A moment hierarchy for spins 3/2 on a Möbius ladder with 9 rungs

All 18 sites have spin s = 3/2. H = Σ J Sᵢ·Sⱼ over 27 bonds:
J = 1 on the path 1–2–…–18, 1–10, 1–18, 2–11, 3–12, 4–13, 5–14, 6–15, 7–16, 8–17, 9–18
It has 6.9×10¹⁰ states and 36 site symmetries. Enclose its ground-state energy E₀.

Bounds are rounded outwards (lower ones down, upper ones up). Gaps and percentages come from the printed bounds.

Luttinger–Tisza. The matrix J has det(x − J) = x⁴(x + 3)(x − 3)(x³ − 3x² + 3)²(x³ + 3x² − 3)². Its lowest eigenvalue is −3, so J + μ ⪰ 0 for μ = 3. Then H + ½Σ μSᵢ² is a sum of squares, and E₀ ≥ −½Σ μ s(s+1) = −½(18×3×3.75) ≥ −101.250. With s² instead, unentangled states have ⟨H⟩ ≥ −60.750.

Or split H into solvable pieces and their symmetry images, and add up the minima. S(A) sums the spins on the sites A:
  0.5 S₁·S(2,10,18) ≥ −0.5×(3/2)×(9/2 + 1) = −4.125 [18 images]
Pairs in several pieces get their full J: 2×0.5 = 1 on 1–2, 1–10 (and pairs equivalent by symmetry). So E₀ ≥ −18×4.125 = −74.25. Luttinger–Tisza's optimum would make 0.5 S₁·S(2,10,18) ≈ −5.6, below its minimum.

Matrix-product states of spin 0 keeping 10, 30, 100 and 300 multiplets (15 s) certify E₀ ≤ −70.509, −71.057, −71.103 and −71.103. From below, minimize ⟨H⟩ over moments that obey ⟨O†O⟩ ≥ 0 for O in a growing span of operators, and two commutator conditions that any ground state meets. Quadratics are Sᵢ·Sⱼ, Sᵢ×Sⱼ and the symmetric traceless tensors SᵢᵃSⱼᵇ (also with i = j). Gaps are relative to the best trial energy, −71.103:
  the identity and the 18 spins, which is Luttinger–Tisza with the best μ (9 moments, <0.1 s): E₀ ≥ −101.250, gap 42%
  + quadratics on the 27 bonds (77 moments, 0.1 s): E₀ ≥ −72.098, gap 1.4%
  + quadratics on 63 pairs within distance 2 (210 moments, 0.2 s): E₀ ≥ −71.749, gap 0.91%
  + quadratics on all 153 pairs (398 moments, 0.8 s): E₀ ≥ −71.450, gap 0.49%
  + ⟨[H, Sᵢ·Sⱼ×Sₖ]⟩ = 0 (398 moments, 0.8 s): E₀ ≥ −71.438, gap 0.47%
  + ⟨[O†, [H, O]]⟩ ≥ 0 (398 moments, 2 s): E₀ ≥ −71.348, gap 0.34%
  + Sᵢ(Sⱼ·Sₖ) and Sᵢ·Sⱼ×Sₖ on connected sites (1151 moments, 6 s): E₀ ≥ −71.160, gap 0.080%
So −3.9534 ≤ E₀/18 ≤ −3.9501. Entanglement gains at least −60.75 + 71.103 = 10.353, and the enclosure's width, 0.057, is 0.55% of that.

The quadratics gain 29.8 in reaching −71.450. That bound falls to −73.766 (8% of the gain lost) without Sᵢ·Sⱼ, falls to −86.361 (50% of the gain lost) without Sᵢ×Sⱼ and barely changes without the tensors.

Uncertified mean ⟨Sᵢ·Sⱼ⟩ in the last relaxation (trial state in brackets), for 135 of the 153 pairs:
  distance 1: −2.61 (−2.61) on 18 pairs like 1–2, −2.69 (−2.69) on 9 pairs like 1–10
  distance 2: 1.94 (1.94) on 18 pairs like 1–3, 2.12 (2.12) on 18 pairs like 1–9
  distance 3: −1.79 (−1.80) on 18 pairs like 1–4, −1.93 (−1.94) on 18 pairs like 1–8
  distance 4: 1.69 (1.71) on 18 pairs like 1–5
  distance 5: −1.71 (−1.72) on 18 pairs like 1–6
The pieces' gap of 4.4% arises as the trial state's unrounded correlations give 0.5 S₁·S(2,10,18) ≈ −3.95 against −4.125.

With ⟨H⟩ at most the trial energy, quadratics and commutators certify that in any ground state ⟨Sᵢ·Sⱼ⟩, averaged over the 18 pairs like 1–2, is in [−2.65, −2.57], below the unentangled limit −2.25. Likewise S(S+1) ≤ 1.6, so the total spin is 0. As no loop is frustrated, Lieb–Mattis agrees.